A sum of squares for free fermions on an infinite three-leg ladder

The c are fermion operators, and n = c†c. The number of particles is free. H is the sum of h over all shifts of the site numbers by multiples of 3. Enclose the ground-state energy per cell, e₀, for
  h = −2n₁ + 2n₂ − 2n₃ − (c†₁c₂ + c†₁c₄ + c†₂c₃ + c†₂c₅ + c†₃c₆ + h.c.)

Bounds are rounded outwards (lower ones down, upper ones up). Percentages come from the rounded numbers as printed.

The aim is to write the energy as a constant plus squares A†A, whose means cannot be negative. H is unchanged by complex conjugation and shifts. Average the ground state over the group that these generate, and write ≃ between operators that then have equal means. Then h ≃ −2n₁ + 2n₂ − 2n₃ − 2c†₁c₂ − 2c†₁c₄ − 2c†₂c₃ − 2c†₂c₅ − 2c†₃c₆. Take
  A₁ = 3c₁ − 11c₂ + 3c₃ − c₄ + 7c₅ − c₆
    A₁†A₁ = 9n₁ + 121n₂ + 9n₃ + n₄ + 49n₅ + n₆ − (33c†₁c₂ − 9c†₁c₃ + 3c†₁c₄ − 21c†₁c₅ + 3c†₁c₆ + 33c†₂c₃ − 11c†₂c₄ + 77c†₂c₅ − 11c†₂c₆ + 3c†₃c₄ − 21c†₃c₅ + 3c†₃c₆ + 7c†₄c₅ − c†₄c₆ + 7c†₅c₆ + h.c.) ≃ 10n₁ + 170n₂ + 10n₃ − 80c†₁c₂ + 20c†₁c₃ − 6c†₁c₄ + 42c†₁c₅ − 6c†₁c₆ − 80c†₂c₃ + 22c†₂c₄ − 154c†₂c₅ + 22c†₂c₆ − 6c†₃c₄ + 42c†₃c₅ − 6c†₃c₆
  A₂ = c†₂ + 7c†₃ + 3c†₅ + 11c†₆
    A₂†A₂ = 180 − n₂ − 49n₃ − 9n₅ − 121n₆ − (7c†₂c₃ + 3c†₂c₅ + 11c†₂c₆ + 21c†₃c₅ + 77c†₃c₆ + 33c†₅c₆ + h.c.) ≃ 180 − 10n₂ − 170n₃ − 80c†₂c₃ − 6c†₂c₅ − 22c†₂c₆ − 42c†₃c₅ − 154c†₃c₆
  A₃ = 7c†₁ + c†₂ + 11c†₄ + 3c†₅
    A₃†A₃ = 180 − 49n₁ − n₂ − 121n₄ − 9n₅ − (7c†₁c₂ + 77c†₁c₄ + 21c†₁c₅ + 11c†₂c₄ + 3c†₂c₅ + 33c†₄c₅ + h.c.) ≃ 180 − 170n₁ − 10n₂ − 80c†₁c₂ − 154c†₁c₄ − 42c†₁c₅ − 22c†₂c₄ − 6c†₂c₅
Let W = A₁†A₁ + A₂†A₂ + A₃†A₃, and compare it with the energy term by term:
operator | coefficient in W | in 80h
c†₁c₂ | −80 − 80 = −160 | −160
c†₁c₄ | −6 − 154 = −160 | −160
c†₂c₃ | −80 − 80 = −160 | −160
c†₂c₅ | −154 − 6 − 6 = −166 | −160
c†₃c₆ | −6 − 154 = −160 | −160
n₁ | 10 − 170 = −160 | −160
n₂ | 170 − 10 − 10 = 150 | 160
n₃ | 10 − 170 = −160 | −160
c†₁c₃ | 20 | 0
c†₁c₅ | 42 − 42 = 0 | 0
c†₁c₆ | −6 | 0
c†₂c₄ | 22 − 22 = 0 | 0
c†₂c₆ | 22 − 22 = 0 | 0
c†₃c₄ | −6 | 0
c†₃c₅ | 42 − 42 = 0 | 0
1 | 180 + 180 = 360 | 0
So 80h ≃ W − 360 + 10n₂ − 20c†₁c₃ + 6c†₁c₆ + 6c†₂c₅ + 6c†₃c₄. As ⟨W⟩ ≥ 0 and products of n's have means in [0, 1] and the other terms in [−½, ½], e₀ ≥ (−360 − 10 − 3 − 3 − 3)/80 = −4.7375.

For an upper bound, take the state (unnormalized; a ket lists its sites' occupations, and its own creation operators stand in the order of those sites), repeated every three sites:
  |110⟩ + 4|101⟩ + |011⟩ on sites 1, 2 and 3, with ⟨c†₁c₂⟩ = ⟨c†₂c₃⟩ = 2/9, ⟨n₁⟩ = ⟨n₃⟩ = 17/18, ⟨n₂⟩ = 1/9
The blocks are created one after another. Between two of them, hopping has mean 0, and densities are independent. This gives −4·(2/9) = −8/9 from the hopping and −4·(17/18) + 2·(1/9) = −32/9 from the site terms. So ⟨h⟩ = −40/9 ≤ −4.4444.

Hence −4.7375 ≤ e₀ ≤ −4.4444, a gap of 33% of the energy that the trial state gains by hopping (0.889). A ring of 12 sites gives −4.449 (uncertified).